Rydberg blockade on a 30-site patch of the Lieb lattice, at detuning Δ = −1

30 atoms sit on a square grid of spacing 1 (dots are empty):
  .  .  .  1  .  .  .  .
  .  .  .  2  3  4  .  .
  .  .  .  5  .  6  .  .
  7  8  9 10 11 12 13 14
  . 15  . 16  . 17  . 18
  . 19 20 21 22 23 24 25
  .  .  . 26  . 27  .  .
  .  .  . 28 29 30  .  .
A radius of 1.6 blockades 60 pairs. No such pair may be doubly excited. In units of half the Rabi frequency, H = −Σ σˣᵢ − Δk on the allowed configurations, where k counts excited atoms and Δ = −1. Bound the lowest energy E₀.

Bounds, including those on Hψ/ψ, ⟨k⟩ and the cliques' levels, are rounded outwards (lower ones down, upper ones up). Widths come from the printed bounds.

Keeping the blockade only inside the cliques {1,2,3}, {4,6}, {5,9,10}, {7,8,15}, {11,12,17}, {13,14}, {16,20,21}, {18,24,25}, {19}, {22,23,27}, {26,28,29}, {30} enlarges the space, which can only lower the energy. Each clique is then a superatom whose drive grows as √size, with lowest level −(−1 + √(1 + 4×3))/2 > −1.303, −(−1 + √(1 + 4×2))/2 = −1 and −(−1 + √(1 + 4×1))/2 > −0.619, so E₀ ≥ −8×1.303 − 2×1 − 2×0.619 = −13.662.

Off-diagonal elements are ≤ 0, so E₀ ≥ min Hψ/ψ for any ψ > 0 (Barta). The N(k) configurations with k excitations leave at most F(k) atoms free to be excited. Take ψ = 0.47ᵏ. Then Hψ/ψ (last column) is lowest for an excited set that leaves the most free:
k | N | such a set | its free atoms | F | −k/0.47 + k − 0.47F ≥
0 | 1 | {} | {1…30} | 30 | −14.1
1 | 30 | {1} | {4…30} | 27 | −13.82
2 | 375 | {1,4} | {5,7…30} | 25 | −14.01
3 | 2564 | {1,4,7} | {5,9…14,16…30} | 22 | −13.73
4 | 10,592 | {1,4,7,19} | {5,9…14,16,17,18,21…30} | 20 | −13.92
5 | 27,602 | {1,4,7,14,19} | {5,9,10,11,12,16,17,21…30} | 17 | −13.63
6 | 46,106 | {1,4,7,14,19,25} | {5,9,10,11,12,16,17,21,22,23,26…30} | 15 | −13.82
7 | 49,342 | {1,4,7,12,14,19,25} | {5,9,10,16,21,22,23,26…30} | 12 | −13.54
8 | 33,364 | {1,4,7,14,19,25,28,30} | {5,9,10,11,12,16,17,21,22,23} | 10 | −13.73
9 | 13,800 | {1,4,5,12,14,23,25,28,30} | {7,8,15,16,19,20,21} | 7 | −13.44
10 | 3272 | {1,4,7,12,14,19,23,25,28,30} | {5,9,10,16,21} | 5 | −13.63
11 | 388 | {1,4,7,12,14,19,21,23,25,28,30} | {5,9,10} | 3 | −13.82
12 | 16 | {1,4,5,7,12,14,16,19,23,25,26,30} | {} | 0 | −13.54
So this ψ gives E₀ ≥ −14.10. From above, ψ = 0.4ᵏ weights the rows by N×0.16ᵏ, mostly k = 0 (2.7%), k = 1 (13.1%), k = 2 (26.2%), k = 3 (28.6%), k = 4 (18.9%), k = 5 (7.9%) and k = 6 (2.1%). The unrounded weights give ⟨k⟩ ≥ 2.821, so E₀ ≤ −(−1 + 2/0.4)⟨k⟩ ≤ −11.28.

Now let ψ be any function of k. Barta gives E₀ ≥ −13.79 if every ratio r(k) = ψ(k+1)/ψ(k) has F(k)r(k) ≤ 13.79 + k − k/r(k−1). Rounding each down:
  r(0) = 13.79/30 → 0.4596
  r(1) = (13.79 + 1 − 1/0.4596)/27 → 0.4671
  r(2) = (13.79 + 2 − 2/0.4671)/25 → 0.4603
  r(3) = (13.79 + 3 − 3/0.4603)/22 → 0.4669
  r(4) = (13.79 + 4 − 4/0.4669)/20 → 0.4611
  r(5) = (13.79 + 5 − 5/0.4611)/17 → 0.4674
  r(6) = (13.79 + 6 − 6/0.4674)/15 → 0.4635
  r(7) = (13.79 + 7 − 7/0.4635)/12 → 0.4739
  r(8) = (13.79 + 8 − 8/0.4739)/10 → 0.4908
  r(9) = (13.79 + 9 − 9/0.4908)/7 → 0.636
  r(10) = (13.79 + 10 − 10/0.636)/5 → 1.6133
  r(11) = (13.79 + 11 − 11/1.6133)/3 → 5.9905
and finally 13.79 + 12 − 12/5.9905 ≈ 24 ≥ 0. This is a tridiagonal eigenproblem with squared off-diagonals (k+1)F(k) = 30, 54, 75, 88, 100, 102, 105, 96, 90, 70, 55, 36. Rayleigh's upper bound replaces F(k) by its mean (k+1)N(k+1)/N(k), giving 30, 2²×375/30 ≈ 50.0, 3²×2564/375 ≈ 61.5, 4²×10592/2564 ≈ 66.1, 5²×27602/10592 ≈ 65.1, 6²×46106/27602 ≈ 60.1, 7²×49342/46106 ≈ 52.4, 8²×33364/49342 ≈ 43.3, 9²×13800/33364 ≈ 33.5, 10²×3272/13800 ≈ 23.7, 11²×388/3272 ≈ 14.3, 12²×16/388 ≈ 5.94.

Barta's and Rayleigh's bounds, each optimized separately, with parameters counted after symmetry and widths relative to the 11.4958 that driving provably gains:
  ψ(k), from the two tridiagonal eigenvalues (12 parameters): [−13.7836, −11.2939], 22%
  a factor per excited atom (16 parameters, 0.7 s): [−13.1658, −11.4787], 15%
  × a function of k (27 parameters, 3 s): [−12.5059, −11.4811], 8.9%
  × a factor per free atom (39 parameters, 7 s): [−11.6077, −11.4952], 0.98%
  × pair factors at distance 2 in the blockade graph (86 parameters, 75 s): [−11.5645, −11.4954], 0.60%
  eigenvector (all 187,452 configurations, 0.7 s): [−11.4959, −11.4958]

Elsewhere ψ(k) gives [−6.55, −6.04] at Δ = −4, [−18.82, −14.74] at Δ = 0, [−34.35, −27.86] at Δ = 2 and [−241.77, −240.29] at Δ = 20. For large Δ the ends approach −12Δ − 36/Δ and −12Δ − 5.94/Δ.